14 particles with the Coulomb repulsion 1/r in a periodic 2D cell

14 identical classical particles lie in a periodic cell of area 14, which is a √3 : 2 rectangle. They and their images interact by v(r) = 1/r, in a uniform neutralizing background. Enclose e₀, the least value of the energy per particle e.

Bounds, including those on the frustration, are rounded outwards (lower ones down, upper ones up) after allowing for numerical error, which can move even a round value. Gaps come from the printed bounds.

The edges are 3.482, 4.021, and the wave exp(2πik·x) with indices (n₁ n₂) has k² = q/48.497, where q = 4n₁² + 3n₂². Take Ewald's split v = s + w with s = erfc(√π r)/r, and let a hat denote the Fourier transform. Then e = b + ½ Σ s(r) + ½ Σ m ŵ(k). The first sum is over a particle's partners and images, averaged over particles, and the second over k ≠ 0, with m = |Σ exp(2πik·x)|²/196. The constant is b = [−ŝ(0) − w(0)]/2 = −2. Both sums are nonnegative, so e₀ ≥ −2.0001.

A Bravais lattice fits if its reciprocal basis has integer indices with determinant ±14. The best found are:
basis | q | first three r (partners) | ½ Σ s | ½ Σ m ŵ | e, at most
(3 −2) (1 4) | 48, 52 | 0.995 (2), 1.035 (2), 1.252 (2) | 0.02322 | 0.02322 | −1.9535
(2 3) (2 −4) | 43, 64 | 0.942 (2), 1.149 (2), 1.175 (2) | 0.02561 | 0.02561 | −1.9487
(3 1) (2 −4) | 39, 64 | 0.897 (2), 1.149 (2), 1.276 (2) | 0.032001 | 0.032001 | −1.9359
(1 3) (4 −2) | 31, 76 | 0.8 (2), 1.252 (2), 1.457 (2) | 0.05804 | 0.05804 | −1.8839
None of 304 numerical descents beats the first.

Following Delsarte and Yudin, move a function g(x) = Σ g_k cos(2πk·x)/14 from the first sum to the second. Both stay nonnegative if g lies below s summed over images and g_k ≥ −ŵ(k), and the bound rises by [g₀ − g(0)]/2. Linear programs find g, and Taylor bounds on boxes prove the inequality. Gaps are relative to the 0.0465 between b and the upper bound. Unused waves have g_k = 0, so their ½ Σ m ŵ is dropped, which is listed for the best trial on the same scale. The relaxed (dual) optimum can give an unused wave an impossible m ≤ −0.002, and the first with k² < 5.5 is named.
q up to | waves | lower bound | gap | dropped | violated | seconds
16 | 16 | −1.9931 | 85% | 50% | m(2 1) = −0.47 | 0.2
31 | 30 | −1.9808 | 59% | 50% | m(3 1) = −0.15 | 0.2
52 | 50 | −1.9678 | 31% | 3.0% | m(4 2) = −0.17 | 0.2
108 | 94 | −1.9587 | 11% | under 0.1% | m(3 5) = −0.22 | 0.4
163 | 150 | −1.9572 | 8.0% | under 0.1% | m(6 3) = −0.16 | 0.5
244 | 216 | −1.9572 | 8.0% | under 0.1% | m(6 6) = −0.022 | 0.6
So −1.9572 ≤ e₀ ≤ −1.9535.

Some waves of the best certificate, with m averaged over those related by symmetry (uncertified; 0 means zero within the solvers' tolerance):
indices | number | q | k | ŵ | ŵ + g_k | m, relaxed | m, trial
(0 1) | 2 | 3 | 0.249 | 2.14 | 2.16 | 0 | 0
(1 0) | 2 | 4 | 0.287 | 1.64 | 1.66 | 0 | 0
(1 1) | 4 | 7 | 0.380 | 0.897 | 0.897 | 0 | 0
(0 3) | 2 | 27 | 0.746 | 0.0823 | 0.0615 | 0 | 0
(2 2) | 4 | 28 | 0.760 | 0.0748 | 0.0441 | 0 | 0
(1 3) | 4 | 31 | 0.800 | 0.0564 | 0.0312 | 0 | 0
(3 0) | 2 | 36 | 0.862 | 0.0357 | 0.00613 | 0 | 0
(3 1) | 4 | 39 | 0.897 | 0.0274 | 0.0033 | 0 | 0
(2 3) | 4 | 43 | 0.942 | 0.0194 | 0 | 0.0098 | 0
(0 4) | 2 | 48 | 0.995 | 0.0127 | 0 | 0.14 | 0
(3 2) | 4 | 48 | 0.995 | 0.0127 | 0 | 0.34 | 0.50
(1 4) | 4 | 52 | 1.035 | 0.00912 | 0 | 0.32 | 0.50
(3 3) | 4 | 63 | 1.140 | 0.00375 | 0 | 0.27 | 0
(2 4) | 4 | 64 | 1.149 | 0.00347 | 0 | 0.13 | 0
(4 0) | 2 | 64 | 1.149 | 0.00347 | 0 | 0.23 | 0
(4 1) | 4 | 67 | 1.175 | 0.00274 | 0 | 0.14 | 0
(0 5) | 2 | 75 | 1.244 | 0.00147 | 0 | 0.16 | 0
(4 2) | 4 | 76 | 1.252 | 0.00136 | 0 | 0.095 | 0.50
(1 5) | 4 | 79 | 1.276 | 0.00108 | 0.0026 | 0 | 0
(3 4) | 4 | 84 | 1.316 | 0.000738 | 0.00093 | 0 | 0
(2 6) | 4 | 124 | 1.599 | 3.83×10⁻⁵ | 0.0011 | 0 | 0.50
Over all waves, and from unrounded values, the trial's ½ Σ (ŵ + g_k) m is 33% of the gap, with 32% from (2 6), and its pairs' s − g is the rest.

The infinite triangular crystal has e = −1.96052. This cell provably frustrates it, by between 0.0033 and 0.0071 per particle.